Casimir inequalities for a spin-½ Heisenberg strip with five sites, one triangle and one square per cell

Each cell n ∈ ℤ has spins aₙ, bₙ, cₙ, dₙ and fₙ of length ½ (ħ = 1), and

H = Σₙ [aₙ·bₙ + aₙ·dₙ + aₙ·cₙ + bₙ·fₙ + dₙ·fₙ + cₙ·aₙ₊₁ + fₙ·aₙ₊₁ + fₙ·cₙ₊₁].

Bound the ground-state energy per cell, e, in exact rationals by adding angular momenta.

Bounds and percentage ranges are rounded outwards (lower ends down, upper ends up), but a fraction's decimal after ≈ is rounded to the nearest. The gap and percentages come from the printed bounds.

Averaged over n, let x = ⟨aₙ·bₙ + aₙ·dₙ⟩/2, y = ⟨aₙ·cₙ⟩, z = ⟨bₙ·fₙ + dₙ·fₙ⟩/2, u = ⟨cₙ·aₙ₊₁⟩, v = ⟨fₙ·aₙ₊₁⟩ and w = ⟨fₙ·cₙ₊₁⟩, so that e = 2x + y + 2z + u + v + w. A block here is two groups of spins, with one coupling inside each and one between them. The pairs in a group of total length A add up to [A(A + 1) − Σs(s + 1)]/2, and groups of lengths A ≥ B have a scalar product in [−B(A + 1), AB]. A block's lowest level, averaged over its images under the lattice's symmetries, is a linear inequality on the means, and a linear program combines these.

Single bonds give x ≥ −3/4, y ≥ −3/4, z ≥ −3/4, u ≥ −3/4, v ≥ −3/4 and w ≥ −3/4, so e ≥ −3/2 − 3/4 − 3/2 − 3/4 − 3/4 − 3/4 = −6.

Blocks of three spins:
- a₁·(b₁ + d₁) ≥ −½×(1 + 1), so x ≥ −1/2 (the last optimum had −3/4).
- a₂·(c₁ + b₂) ≥ −½×(1 + 1), so x + u ≥ −1 (was −3/2).
- (f₁ + a₂ + c₂)² ≥ 3/4 (spin ½ or more) puts its three pairs' sum at or above (3/4 − 3×3/4)/2, so y + v + w ≥ −3/4 (was −9/4).
- f₁·(b₁ + d₁) ≥ −½×(1 + 1), so z ≥ −1/2 (was −3/4).
Then e = x + (x + u) + (y + v + w) + 2z ≥ −1/2 − 1 − 3/4 − 1 = −13/4 = −3.25. An optimal point is x = −1/2, y = −1/2, z = −1/2, u = −1/2, v = 1/4, w = −1/2.

Blocks of four spins:
- a₂·(c₁ + b₂ + d₂) ≥ −½×(3/2 + 1), so 2x + u ≥ −5/4 (was −3/2).
Then e = (2x + u) + (y + v + w) + 2z ≥ −5/4 − 3/4 − 1 = −3. An optimal point is x = −1/4, y = −1/4, z = −1/2, u = −3/4, v = −1/4, w = −1/4. Such blocks of five or six gain nothing in x, y, z, u, v and w alone.

Bring in the uncoupled p = ⟨bₙ·dₙ⟩, q = ⟨bₙ·aₙ₊₁ + dₙ·aₙ₊₁⟩/2 and r = ⟨bₙ·cₙ₊₁ + dₙ·cₙ₊₁⟩/2, which must cancel in the end:
- a₂·(c₁ + b₂ + c₂ + d₂) ≥ −½×(2 + 1), so 2x + y + u ≥ −3/2.
- With b₁ + d₁ + a₂ + c₂ of length 0, 1 or 2, 4 f₁·(b₁ + d₁ + a₂ + c₂) + b₁·d₁ + b₁·a₂ + b₁·c₂ + d₁·a₂ + d₁·c₂ + a₂·c₂ is at least 0 − 3/2 = −3/2, −4 − 1/2 = −9/2 or −6 + 3/2 = −9/2, so y + 8z + 4v + 4w + p + 2q + 2r ≥ −9/2.
- With a₂ + c₂ of length 0 or 1, −2 d₁·(a₂ + c₂) + a₂·c₂ is at least 0 − 3/4 = −3/4 or −1 + 1/4 = −3/4, so y − 2q − 2r ≥ −3/4.
- b₁·d₁ ≤ ½×½, so p ≤ 1/4.
Then e = (1/2)(2x + y + u) + (1/2)(2x + u) + (1/4)(y + 8z + 4v + 4w + p + 2q + 2r) + (1/4)(y − 2q − 2r) − (1/4)p ≥ −3/4 − 5/8 − 9/8 − 3/16 − 1/16 = −11/4 = −2.75. An optimal point is x = −1/2, y = −1/4, z = −13/32, u = −1/4, v = −1/4, w = −3/16, p = 1/4, q = 0, r = 1/4.

All two-group blocks of up to six among seven consecutive spins (ordered a₁, b₁, c₁, d₁, f₁, a₂, …), with 22 unknowns, give e ≥ −2.6949 from 16 inequalities, a separate certificate that is not printed. The uncoupled p, q and r were picked with hindsight, by trying subsets of the means in this program's certificate.

From above, take products of blocks in which two groups at full length are coupled to their least total spin. The projection theorem gives the moments, and a bond between blocks has their product. Periods of 1 and 2 cells were searched.
- Single spins, repeated every cell: point a₁, f₁ up and b₁, c₁, d₁ down. Then x = −1/4, y = −1/4, z = −1/4, u = −1/4, v = 1/4 and w = −1/4, so e ≤ −3/2 = −1.5.
- Pairs, repeated every two cells: couple a₂ with b₂ to a singlet, so that ⟨a₂·b₂⟩ = −3/4; likewise d₂ with f₂; point a₁, f₁ up and b₁, c₁, d₁, c₂ down. Then x = (−2×1/4 − 3/4 + 0)/4 = −5/16, y = (−1/4 + 0)/2 = −1/8, z = (−2×1/4 − 3/4 + 0)/4 = −5/16, u = (0 − 1/4)/2 = −1/8, v = 0 and w = (−1/4 + 0)/2 = −1/8, so e ≤ −13/8 = −1.625.
- Up to five spins, repeated every cell: couple b₁ + c₁ + d₁ (spin 3/2) with a₁ + f₁ (spin 1) to total spin ½, pointing up, so that, for example, ⟨a₁·b₁⟩ = −5/12, ⟨bᶻ₁⟩ = 5/18 and ⟨aᶻ₁⟩ = −1/6. Then x = −5/12, y = −5/12, z = −5/12, u = −5/108, v = 1/36 and w = −5/108, so e ≤ −58/27 ≈ −2.1481.

Numerically, locally translation-invariant density matrices on 11 spins certify e ≥ −2.554 (0.6 s for the best cluster tried), and a matrix-product state of bond dimension 32 certifies e ≤ −2.513 (0.6 s). The gap between the rational bounds −2.6949 (from all two-group blocks) and −58/27 is 0.547, about 22% of |e| ≈ 2.513. By the numerical bounds, the rational lower bound's own error is 25 to 34% of that gap.

The matrix-product state has x = −0.4065, y = −0.2240, z = −0.4512, u = −0.3066, v = −0.0013, w = −0.2661, p = 0.2500, q = −0.0359 and r = 0.1757 (uncertified). Its excess over −11/4 is the sum of each inequality's slack times its multiplier:

inequality | slack | multiplier | product
2x + y + u ≥ −3/2 | 0.1564 | 1/2 | 0.0782
2x + u ≥ −5/4 | 0.1304 | 1/2 | 0.0652
y + 8z + 4v + 4w + p + 2q + 2r ≥ −9/2 | 0.1264 | 1/4 | 0.0316
y − 2q − 2r ≥ −3/4 | 0.2464 | 1/4 | 0.0616
p ≤ 1/4 | 0.0000 | 1/4 | 0.0000

These products, from the rounded means, add up to 0.2366.

With coupling J on the w bonds, e = 2x + y + 2z + u + v + Jw. Keep to coupled pairs. Other blocks then matter too:
- f₁·(b₁ + d₁ + a₂) ≥ −½×(3/2 + 1), so 2z + v ≥ −5/4.
- f₁·(b₁ + d₁ + c₂) ≥ −½×(3/2 + 1), so 2z + w ≥ −5/4.

J | optimal x, y, z, u, v, w | e ≥
0 to 2 | −1/4, −1/4, −1/2, −3/4, −1/4, −1/4 | −11/4 − (1/4)J
2 to 4 | −1/2, −1/4, −1/4, −1/4, 1/4, −3/4 | −7/4 − (3/4)J